A local average in the attractive lattice gas on the martini lattice

The infinite martini lattice has sites A, B, C and D in each cell (x,y). The bonds are A–B, A–C, A–D(0,−1), B–C, B–D(−1,0), C–D and their translates, where a bare letter means cell 0. Each site holds n = 0 or 1 particles. The Boltzmann weight has a factor 2^(nᵢnⱼ) for each bond and (1/2)^nᵢ for each site. Bound ⟨nᵢ⟩ on site B, averaged over the lattice's symmetries, in any periodic Gibbs state.

Bounds are rounded outwards (lower ones down, upper ones up), and the gaps between them come from the printed numbers.

Averaging over lattice symmetries keeps a state Gibbs. In a Gibbs state any finite set of free sites has Boltzmann probabilities given its boundary (the Dobrushin–Lanford–Ruelle equations), but the boundary's distribution is unknown. So any quantity's average lies between its least and greatest conditional mean, and terms that average to zero by symmetry may be added to it first. The tables give these conditional means, with one boundary state for each distinct row of means, and in each ⟨X⟩ is the wanted average.

Let site 0 = A be free, with the boundary 1 = B, 2 = C, 3 = D(0,−1). Take X = n₀ and Y = (n₁ + n₂)/2. By symmetry ⟨X⟩ = ⟨Y⟩.
boundary | odds 0:1 | X | Y | X + (1/2)(X − Y) | X + (3/8)(X − Y)
000 | 2:1 | 1/3 | 0 | 1/2 | 0.458
001 | 1:1 | 1/2 | 0 | 0.750 | 0.688
010 | 1:1 | 1/2 | 1/2 | 1/2 | 0.500
011 | 1:2 | 2/3 | 1/2 | 0.750 | 35/48
110 | 1:2 | 2/3 | 1 | 1/2 | 0.542
111 | 1:4 | 4/5 | 1 | 0.700 | 0.725
X + (1/2)(X − Y) is least at 000, 010 and 110, so ⟨X⟩ ≥ 1/2. X + (3/8)(X − Y) is greatest at 011, so ⟨X⟩ ≤ 35/48.

Let sites 0 = D(0,−1) and 1 = A be free, with the boundary 2 = B(1,−1), 3 = C(0,−1), 4 = B, 5 = C. Take X = n₁, Y = (n₄ + n₅)/2 and V = (n₂ + n₃)/2. By symmetry ⟨X⟩ = ⟨Y⟩ and ⟨V⟩ = ⟨Y⟩.
boundary | odds 00:01:10:11 | X | Y | V | X + (17/29)(X − Y) − (1/15)(V − Y) | X + (28/51)(X − Y) − (9/116)(V − Y)
0000 | 2:1:1:1 | 2/5 | 0 | 0 | 0.634 | 0.620
0001 | 2:2:1:2 | 4/7 | 1/2 | 0 | 0.647 | 0.649
0011 | 2:4:1:4 | 8/11 | 1 | 0 | 0.634 | 0.65513
0100 | 2:1:2:2 | 3/7 | 0 | 1/2 | 0.646 | 0.625
0101 | 1:1:1:2 | 3/5 | 1/2 | 1/2 | 0.659 | 0.655
0111 | 1:2:1:4 | 3/4 | 1 | 1/2 | 0.637 | 0.652
1100 | 2:1:4:4 | 5/11 | 0 | 1 | 0.654 | 0.627
1101 | 1:1:2:4 | 5/8 | 1/2 | 1 | 0.665 | 0.655
1111 | 1:2:2:8 | 10/13 | 1 | 1 | 239/377 | 0.643
X + (17/29)(X − Y) − (1/15)(V − Y) is least at 1111, so ⟨X⟩ ≥ 239/377. X + (28/51)(X − Y) − (9/116)(V − Y) is greatest at 0011, so ⟨X⟩ ≤ 0.6552.

Using every such identity gives a linear program for the boundary states' probabilities. Each row below adds one set of free sites, which replaces any that it contains. Gaps are relative to |⟨nᵢ⟩|, which is 0.646 at the last row's midpoint.
region added | unknowns | ⟨nᵢ⟩ ≥ | ⟨nᵢ⟩ ≤ | gap | time
each single site | 10 | 0.634 | 0.660 | 4.0% | 0.01 s
A, B | 10 | 0.6419 | 0.6493 | 1.1% | <0.01 s
D(0,−1), A | 16 | 0.6428 | 0.6488 | 0.93% | 0.01 s
A, B, C | 14 | 0.6428 | 0.6485 | 0.88% | <0.01 s
D(−1,0), A, B | 20 | 0.6458 | 0.6472 | 0.22% | 0.01 s
D(−1,0), A, B, C | 10 | 0.6458 | 0.6470 | 0.19% | <0.01 s
D(0,−1), A(1,−1), B(1,−1), A, B | 30 | 0.64591 | 0.64686 | 0.15% | 0.02 s
D(0,−1), A(1,−1), B(1,−1), A, B, C | 32 | 0.646451 | 0.646519 | 0.011% | 0.03 s
D(0,−1), A(1,−1), B(1,−1), C(1,−1), A, B, C | 20 | 0.646451 | 0.646515 | 0.0099% | 0.02 s
A, B, C, D, A(1,0), B(1,0), A(0,1), B(0,1) | 56 | 0.646451 | 0.646511 | 0.0093% | 0.09 s

In row 9, the range is [0.5882, 0.6768] from one region and its own symmetries alone, [0.6461, 0.6469] with identities between single sites and [0.6464, 0.6466] with those between pairs. The largest shifts, in total variation, that each neighbour alone can cause in a site's distribution sum to as much as 3×1/6 = 0.500, so Dobrushin's criterion proves the Gibbs state unique. With the weight 2^(nᵢnⱼ) changed to w^(nᵢnⱼ), row 9 gives [0.3953, 0.3954] at w = 5/4, [0.4708, 0.4709] at w = 3/2, [0.8865, 0.8867] at w = 3 and [0.9803, 0.9804] at w = 5.